Quantum Max Cut on a polyhedron of 4 triangles and 4 quadrilaterals

On 8 qubits, hᵢⱼ = (1 − SWAPᵢⱼ)/2 projects on a singlet. Bound the top eigenvalue λ of Σ hᵢⱼ over the 14 edges 1–2, 1–4, 1–8, 2–3, 2–6, 2–7, 3–4, 3–6, 4–5, 4–8, 5–6, 5–8, 6–7, 7–8.

Bounds are rounded outwards (lower ones down, upper ones up). Percentages come from the printed bounds, and the share of λ that the matching achieves is rounded down.

Any state's score bounds λ from below. A maximum cut, {1,3,5,7} | {2,4,6,8}, misses 2–6, 4–8, and scores 12/2 as a product state. Singlets on the matching 1–8, 2–7, 3–6, 4–5 leave 1/4 on the other edges, and score 4 + 10/4 = 6.5.

From above, a star of d edges has Σh ≤ (d+1)/2, so the positive parts of 2⟨h⟩ − 1 form a fractional matching. Its dual, yᵢ + yⱼ ≥ 1 with y = 1/2 on every vertex, gives λ ≤ (14 + 4)/2 = 9.

Squares of Hermitian operators are nonnegative, and expand by h² = h and {hᵢⱼ, hᵢₖ} = (hᵢⱼ + hᵢₖ − hⱼₖ)/2. Images are under the 8 symmetries generated by (3 7)(4 8) and (1 3)(2 4)(5 7)(6 8).
  (10 − 6h₁₂ − 5(h₁₄ + h₁₈))² = 100 − 54h₁₂ − 47.5(h₁₄ + h₁₈) − 15(h₂₄ + h₂₈) − 12.5h₄₈, weight 2, 4 images
  (7 − 3(h₁₂ + h₂₃ + h₂₆ + h₂₇))² = 49 − 19.5(h₁₂ + h₂₃ + h₂₆ + h₂₇) − 4.5(h₁₃ + h₁₆ + h₁₇ + h₃₆ + h₃₇ + h₆₇), weight 3, 4 images
The weighted sum is ≥ 0, with constant 4×2×100 + 4×3×49 = 1388. Dropping non-edges, each coefficient of −h should reach 167:
  1–2, 3–4, 5–6, 7–8: 2×54 + 3×19.5 = 166.5, short by 0.5 each
  8 edges like 1–4: 2×47.5 + 3×19.5 + 3×4.5 = 167
  2–6, 4–8: 2×2×12.5 + 2×3×19.5 = 167
Since h ≤ 1, λ ≤ (1388 + 2)/167 < 8.3234.

Diagonalization certifies 7.90931 ≤ λ ≤ 7.90932. Measured from the lower end, the stars are 14% off and these squares 5.2%. At level k of a hierarchy, a semidefinite program finds the best sum of squares of degree-k polynomials in Paulis or swaps:
  Pauli level 1 (7 moments): λ ≤ 11.0001, 39% off
  swap level 1 (45 moments): λ ≤ 7.9729, 0.80% off
  Pauli level 2 (45 moments): λ ≤ 7.9268, 0.22% off
  swap level 1 plus products of two edges (118 moments, 0.1 s): λ ≤ 7.90932, <0.001% off

Uncertified ⟨h⟩ at swap level 1 (in brackets, the top eigenstate), for one edge of each symmetry class: 0.71 (0.71) on 1–2, 0.62 (0.62) on 1–4, 0.09 (0.07) on 2–6. The relaxation puts 7.503 on the 21 pairs within {1…6,8}, where a total spin ≥ 1/2 allows (7 − 1)(7 + 3)/8 = 7.5. That constraint with its symmetry images gives 7.9710, closing 3% of the gap.

Total spin 4 scores 0. For each lower total spin S, the top eigenvalue, and its bound from swap level 1 with ⟨hS²⟩ = S(S+1)⟨h⟩ imposed:
  S = 3, irrep [7,1], dimension 8 − 1 = 7: 3; bound 3.049
  S = 2, irrep [6,2], dimension 28 − 8 = 20: x/2 ≈ 5.472, where x⁴ − 28x³ + 278x² − 1148x + 1624 = 0; bound 5.565
  S = 1, irrep [5,3], dimension 56 − 28 = 28: x/2 ≈ 7.057, where x³ − 30x² + 286x − 872 = 0; bound 7.187
  S = 0, irrep [4,4], dimension 70 − 56 = 14: x/2 ≈ 7.909, where x⁴ − 40x³ + 560x² − 3200x + 6208 = 0; bound 7.967
Only S = 0 has a bound reaching λ.

By the printed squares alone, the matching achieves 6.5/8.3234 ≥ 78.0% of λ.